The Neumann gap of a polyomino of 26 squares

· · · · A B C ·
· · · · · D E ·
· · F G · · H I
· · J K · L M N
· · O P Q R S ·
T U V W · X · ·
· · · · · Y Z ·

With ∂ψ/∂n = 0 on the boundary of these 26 unit squares, the continuum −∇² has λ₁ = 0. Bound λ₂. Where does the comparison with a graph lose?

Bounds are rounded outwards (lower ones down, upper ones up). Widths come from the printed bounds.

Let m be the mean of ψ on a square. Over adjacent pairs, Σ(m − m′)² ≤ ∫|∇ψ|², and the variance within the squares is at most ∫|∇ψ|²/π². Adding the variances between and within them gives 1/λ₂ ≤ 1/a + 1/π², where a is the gap of the squares' graph Laplacian.

Dropping BD, FJ, IN, JO, MS and VW leaves a tree. Join every pair of squares by its path. By Cauchy–Schwarz, 26/a is at most the largest total length of the paths through one link.

link | smaller side | sizes | each side's summed distances to it | total length
QR | FGJKOPQTUVW | 11, 15 | 29, 47 | 11×15 + 15×29 + 11×47 = 1117
LR | ABCDEHILMN | 10, 16 | 30, 47 | 10×16 + 16×30 + 10×47 = 1110
PQ | FGJKOPTUVW | 10, 16 | 19, 62 | 10×16 + 16×19 + 10×62 = 1084
LM | ABCDEHIMN | 9, 17 | 21, 63 | 9×17 + 17×21 + 9×63 = 1077
HM | ABCDEHI | 7, 19 | 13, 81 | 7×19 + 19×13 + 7×81 = 947
EH | ABCDE | 5, 21 | 7, 101 | 5×21 + 21×7 + 5×101 = 757
OP | OTUV | 4, 22 | 6, 87 | 4×22 + 22×6 + 4×87 = 568
KP | FGJK | 4, 22 | 4, 89 | 4×22 + 22×4 + 4×89 = 532
CE | ABC | 3, 23 | 3, 123 | 3×23 + 23×3 + 3×123 = 507
OV | TUV | 3, 23 | 3, 109 | 3×23 + 23×3 + 3×109 = 465
RX | XYZ | 3, 23 | 3, 81 | 3×23 + 23×3 + 3×81 = 381
BC | AB | 2, 24 | 1, 146 | 2×24 + 24×1 + 2×146 = 364
UV | TU | 2, 24 | 1, 132 | 2×24 + 24×1 + 2×132 = 336
GK | FG | 2, 24 | 1, 112 | 2×24 + 24×1 + 2×112 = 296
XY | YZ | 2, 24 | 1, 104 | 2×24 + 24×1 + 2×104 = 280
AB | A | 1, 25 | 0, 170 | 25 + 170 = 195
TU | T | 1, 25 | 0, 156 | 25 + 156 = 181
FG | F | 1, 25 | 0, 136 | 25 + 136 = 161
DE | D | 1, 25 | 0, 128 | 25 + 128 = 153
YZ | Z | 1, 25 | 0, 128 | 25 + 128 = 153
JK | J | 1, 25 | 0, 114 | 25 + 114 = 139
HI | I | 1, 25 | 0, 112 | 25 + 112 = 137
MN | N | 1, 25 | 0, 100 | 25 + 100 = 125
PW | W | 1, 25 | 0, 96 | 25 + 96 = 121
RS | S | 1, 25 | 0, 86 | 25 + 86 = 111

So a ≥ 26/1117 and λ₂ ≥ 0.0232. The full Laplacian has the diagonal (1, 3, 2, 2, 3, 2, 2, 3, 2, 3, 3, 2, 4, 2, 3, 4, 2, 4, 2, 1, 2, 3, 2, 2, 2, 1). With 0.0458 taken off it, the pivots are 0.954, 1.91, 1.43, 1.24, 0.744, 1.95, 1.44, 1.61, 1.33, 2.26, 1.45, 1.95, 2.53, 0.356, 2.26, 2.38, 1.53, 2.44, −0.543, 0.954, 0.906, 1.21, 0.037, 1.17, 1.10, 0.044. Only S's is negative, so a > 0.0458 and λ₂ ≥ 0.0455. From above, try a bilinear ψ with these corner values:

  ·   ·   ·   ·  24  23  23  22   ·
  ·   ·   ·   ·  24  23  22  21   ·
  ·   · −18 −18 −18  22  19  16  14
  ·   · −18 −17 −17   6  10  13  13
  ·   · −17 −16 −12   1   6   9  12
−21 −21 −18 −16 −12  −1   4   6   ·
−21 −21 −19 −16 −15   2   1   2   ·
  ·   ·   ·   ·   ·   2   2   2   ·

Summed from A to Z, ∫|∇ψ|² = (6 + 4 + 12 + 52 + 124 + 4 + 6 + 252 + 34 + 12 + 94 + 244 + 150 + 60 + 16 + 96 + 874 + 174 + 76 + 0 + 40 + 40 + 60 + 60 + 4 + 4)/6 = 1249/3, ∫ψ² = (19884 + 18634 + 17430 + 16666 + 13750 + 11344 + 11028 + 7686 + 7072 + 10410 + 8692 + 1312 + 3324 + 4998 + 10108 + 7104 + 1732 + 312 + 1444 + 15876 + 14062 + 10732 + 7860 + 102 + 112 + 112)/36 = 110893/18 and ∫ψ = 5/4. Without its mean, ψ gives λ₂ ≤ 0.0676. On triangles of diameter h, Crouzeix–Raviart elements with Liu's correction, and conforming linear ones, give these lower and upper bounds:

h | edges | lower | upper | width/upper | time
1 | 177 | 0.0506 | 0.0680 | 26% | 10 ms
1/2 | 666 | 0.0549 | 0.0619 | 11% | 20 ms
1/4 | 2580 | 0.0568 | 0.0596 | 4.7% | 50 ms
1/8 | 10152 | 0.0576 | 0.0588 | 2.0% | 0.4 s (also bounding λ₃ to λ₆)

Test each step on an accurate normalized trial state, of energy 0.05816 (uncertified). Its Σ(m − m′)² is 0.0463, which is 80% of that energy. Its means carry 99.6% of the norm, and their Rayleigh quotient on the graph is 0.0465, against a ≈ 0.0459. The largest jumps in m are 0.11 at QR, 0.10 at PQ, 0.063 at EH and 0.062 at HM.